12 repelling beads joined by 20 springs

Classical beads a to l move in a plane. Each of the springs ab, ac, bc, be, bi, cd, ch, de, dg, dl, ef, el, fg, fi, fk, gh, gk, hi, hj, ij has the energy r²/2, and each of the 66 pairs of beads adds 1/r, r being their distance. Springs can cross. Enclose the lowest energy E₀.

Bounds are rounded outwards (lower ones down, upper ones up), the best c down, and energies in other dimensions up. Unless stated otherwise, gaps come from the printed bounds, and shares of the gap are rounded so that they add up.

For any w > 0, 1/r ≥ m(w) − wr²/2 with m = (3/2)w^(1/3), and equality at w = 1/r³. Giving each pair a weight w leaves Σ m(w) plus a quadratic form in the positions, with the matrix Ω = L − L(w), where L is the springs' graph Laplacian and L(w) that of the weights. So Ω ⪰ 0 proves E₀ ≥ Σ m(w).

Equal weights. The degrees are 2, 4, 4, 4, 4, 4, 4, 4, 4, 2, 2, 2, and det(λ − L) = λ(λ − 1)²(λ − 3)²(λ − 4)²(λ − 5)²(λ − 7)(λ² − 7λ + 8). Its lowest nonzero root, 1, must cover the eigenvalue 12w of L(w), so w = 0.08333 (rounded down) and E₀ ≥ 43.24.

Paths. There are 20, 28, 16, 2 pairs at graph distances D = 1, 2, 3, 4. Try w = c/D³. By Cauchy–Schwarz a pair's r² is at most D times the sum of r² along a shortest path, so it loads each spring there by c/D², shared equally among such paths. The loads, divided by c, are
be bi cd ch dg ef fi gh: 1 + 4/4 + (7/2)/9 + (1/2)/16 = 2.4201
ab ac dl el fk gk hj ij: 1 + 2/4 + 2/9 + (1/2)/16 = 1.7535
bc de fg hi: 1 + 2/4 + 1/9 = 1.6111
Loads up to 1 keep Ω ⪰ 0, so c ≈ 0.4132. The unrounded c gives m ≈ 1.1172, 0.5586, 0.3724, 0.2793 and E₀ ≥ 44.50. Testing Ω directly allows c = 0.5574, for 49.17.

Free weights. E is convex in the Gram matrix of the beads, so its minimum in 11 dimensions is easy to find, and its unrounded distances give the best w, here rounded down.
pairs | D | r | w | m | r in 2D
ab ac dl el fk gk hj ij | 1 | 1.222 | 0.548 | 1.2275 | 0.95–1.54
bc de fg hi | 1 | 1.101 | 0.748 | 1.3616 | 0.81–0.90
be bi cd ch dg ef fi gh | 1 | 1.481 | 0.307 | 1.0119 | 1.42–1.68
ad ae ah ai bj bl cj cl dk ek fj fl gj gl hk ik | 2 | 2.443 | 0.0685 | 0.6137 | 1.97–3.00
bd bh ce ci df eg fh gi | 2 | 1.846 | 0.159 | 0.8126 | 1.05–2.40
bf cg dh ei | 2 | 2.094 | 0.108 | 0.7143 | 2.10–2.41
af ag bk ck dj ej hl il | 3 | 3.232 | 0.0296 | 0.4640 | 2.91–3.62
aj al jk kl | 3 | 3.023 | 0.0361 | 0.4957 | 2.96–3.44
bg cf di eh | 3 | 2.366 | 0.0754 | 0.6337 | 1.37–2.87
ak jl | 4 | 4.275 | 0.0127 | 0.3500 | 4.45–4.62
Ω has the diagonal 0.486, 1.422, 1.422, 1.422, 1.422, 1.422, 1.422, 1.422, 1.422, 0.486, 0.486, 0.486, and exact elimination finds only the positive pivots 0.486, 1.00, 0.550, 0.944, 0.852, 1.00, 0.994, 0.162, 0.02, 0.003, 0.003. So E₀ ≥ 51.46. Weights of 14 digits (0.01 s) give 51.50, and with the best of 150 descents in 2D,
51.50 ≤ E₀ ≤ 53.56.

Relative to the upper bound, the gap is 19% with equal weights, 17% with paths, 8.2% with the best c and 3.8% with free weights. The relaxed optimum spans 3 dimensions (numerically), with Σx² = 13.5, 13.5, 2.43 along its principal axes. The trial has Σx² = 17.2, 15.1. Of the gap, from unrounded values, 7.2% is the quadratic form Ω, and the tangents lose 92.8%, led by the rows of bd (34.5%), bc (16.2%) and ab (14.7%). The best energies found in 1D (74.93) and in 3D (51.51) obey the same bound.